Quantum bond vibrations in a C₁₈H₁₂ skeleton with one five-membered ring, one six-membered ring and two seven-membered rings

In a Su–Schrieffer–Heeger model without Coulomb terms, 18 π electrons in all, each of spin ½, move on 18 carbon atoms, bonded along 1–2–3–4–5–6–7–8–9–10–11–12–13–14–1, 3–12, 5–9, 8–18–17–16–15–10. The one-electron matrix h has −t on each of the 21 bonds, and each t is the coordinate of its own untruncated oscillator, with the potential (t − 1)²/κ and the quantum ω. In units of an unstrained bond's hopping, κ = 0.4 and ω = 0.1. Enclose the ground energy E, counted from the free oscillators' zero-point energy.

Bounds are rounded outwards (lower ones down, upper ones up), and both terms of a bond's energy are rounded so as to lower it. The tables' gaps come from the printed numbers.

At t = 1, det(x + h) = x¹⁸ − 21x¹⁶ + 180x¹⁴ − 2x¹³ − 817x¹² + 22x¹¹ + 2132x¹⁰ − 86x⁹ − 3250x⁸ + 144x⁷ + 2808x⁶ − 92x⁵ − 1259x⁴ + 2x³ + 237x² + 10x − 8. The occupied Hückel levels are −2.490, −2.146, −1.795, −1.563, −1.324, −1.162, −0.934, −0.698, −0.176, which before rounding give −24.575. A Lewis structure that doubles 1–2, 3–4, 5–9, 6–7, 8–18, 10–15, 11–12, 13–14, 16–17, at t = 1.4, gives E ≤ −9·2.4 = −21.6.

At any geometry the electrons' energy is at least −tr|X|, with X = h − μ, and tr|X| ≤ tr(A + XA⁻¹X)/2 for every matrix A > 0. That is quadratic in the t's, so H lies above a set of softened harmonic oscillators. For μ = 0 and a diagonal A, each atom adds −A/2. A bond gains −ct², with c the mean of 1/A on its two atoms, and its ground energy is −c/(1 − κc) + (ω/2)(√(1 − κc) − 1).
A = 1.9, as in McClelland's bound, gives E ≥ −18·0.95 − 21(0.6667 + 0.0056) = −31.2183. Better, take A = 1.8 on the twelve atoms with two bonds and 2.2 on the six atoms with three bonds:
seven bonds of type 2–2: c = 5/9, 1 − κc = 7/9, energy −0.7143 − 0.006
ten bonds of type 2–3: c = 50/99, 1 − κc = 79/99, energy −0.633 − 0.0054
four bonds of type 3–3: c = 5/11, 1 − κc = 9/11, energy −0.5556 − 0.0048
So E ≥ −(12·1.8 + 6·2.2)/2 − 7·0.7203 − 10·0.6384 − 4·0.5604 = −31.0677.

From above, relaxing the bonds to t = 1 + κp, with p the bond order, moves the levels to −3.04, −2.64, −2.23, −1.94, −1.65, −1.43, −1.17, −0.89, −0.25, at an elastic cost of 2.966. From the unrounded levels, that determinant gives E ≤ −27.528, and mixing in states with one phonon and one electron–hole pair gives E ≤ −27.577 (40 ms). The unrounded levels' HOMO–LUMO gap goes from 0.425 to 0.588. The tables give upper minus lower bound relative to the upper bound's gain over Hückel, here 3.002. The choice A = |X|, with μ at the Fermi level, makes the inequality exact at one geometry. At the relaxed one its diagonal is 1.66, 1.61, 1.94, 1.47, 1.93, 1.59, 1.60, 1.90, 1.80, 1.93, 1.48, 1.94, 1.61, 1.66, 1.56, 1.63, 1.62, 1.57. The first two rows are worked above, and each later bound is a separate certificate with a full matrix A.
A | E ≥ | gap
a number | −31.2183 | 121%
by number of bonds | −31.0677 | 116%
|X| with every t ≈ 1.23 | −27.813 | 7.9%
|X| at the relaxed geometry | −27.751 | 5.8%
optimized (0.2 s) | −27.743 | 5.5%

At the relaxed geometry the comparison potential touches the true one and is convex, so for classical nuclei that geometry is the global minimum (to 10⁻⁶ in energy). The optimized A leaves frequencies of 0.69 to 0.90 times ω. Against the determinant it loses 0.215, 3.3% of that in the potential's minimum and 96.7% in zero-point energy, while the phonon admixture gains 0.049. Uncertified:
bonds | Hückel p | relaxed t | mean t in the lower bound
1–2, 13–14 | 0.72 | 1.29 | 1.29
1–14 | 0.60 | 1.23 | 1.23
2–3, 7–8, 12–13 | 0.55 | 1.22 | 1.22
3–4, 11–12 | 0.58 | 1.23 | 1.23
3–12 | 0.47 | 1.19 | 1.19
4–5 | 0.60 | 1.25 | 1.24
5–6 | 0.55 | 1.22 | 1.21
5–9 | 0.45 | 1.17 | 1.17
6–7 | 0.71 | 1.29 | 1.29
8–9 | 0.52 | 1.22 | 1.21
8–18 | 0.50 | 1.19 | 1.19
9–10 | 0.53 | 1.21 | 1.21
10–11 | 0.59 | 1.25 | 1.24
10–15 | 0.48 | 1.18 | 1.18
15–16 | 0.75 | 1.32 | 1.31
16–17 | 0.54 | 1.20 | 1.20
17–18 | 0.74 | 1.31 | 1.30

one change | range of relaxed t | E ≥, relaxed A | E ≥, optimized A | E ≤ | gap
ω = 0.03 | as above | −27.596 | −27.595 | −27.543 | 1.8%
ω = 0.3 | as above | −28.197 | −28.138 | −27.660 | 15%
ω = 0.5 | as above | −28.642 | −28.504 | −27.727 | 25%
ω = 1 | as above | −29.754 | −29.346 | −27.859 | 45%
κ = 0.1 | 1.04 to 1.08 | −25.373 | −25.372 | −25.325 | 6.3%
κ = 0.2 | 1.09 to 1.15 | −26.167 | −26.165 | −26.076 | 5.9%
κ = 0.3 | 1.13 to 1.23 | −26.960 | −26.955 | −26.826 | 5.7%
κ = 1.2 | 1.41 to 2.05 | unstable | −34.041 | −33.635 | 4.5%
κ = 1.5 | 1.46 to 2.35 | unstable | −36.428 | −35.957 | 4.1%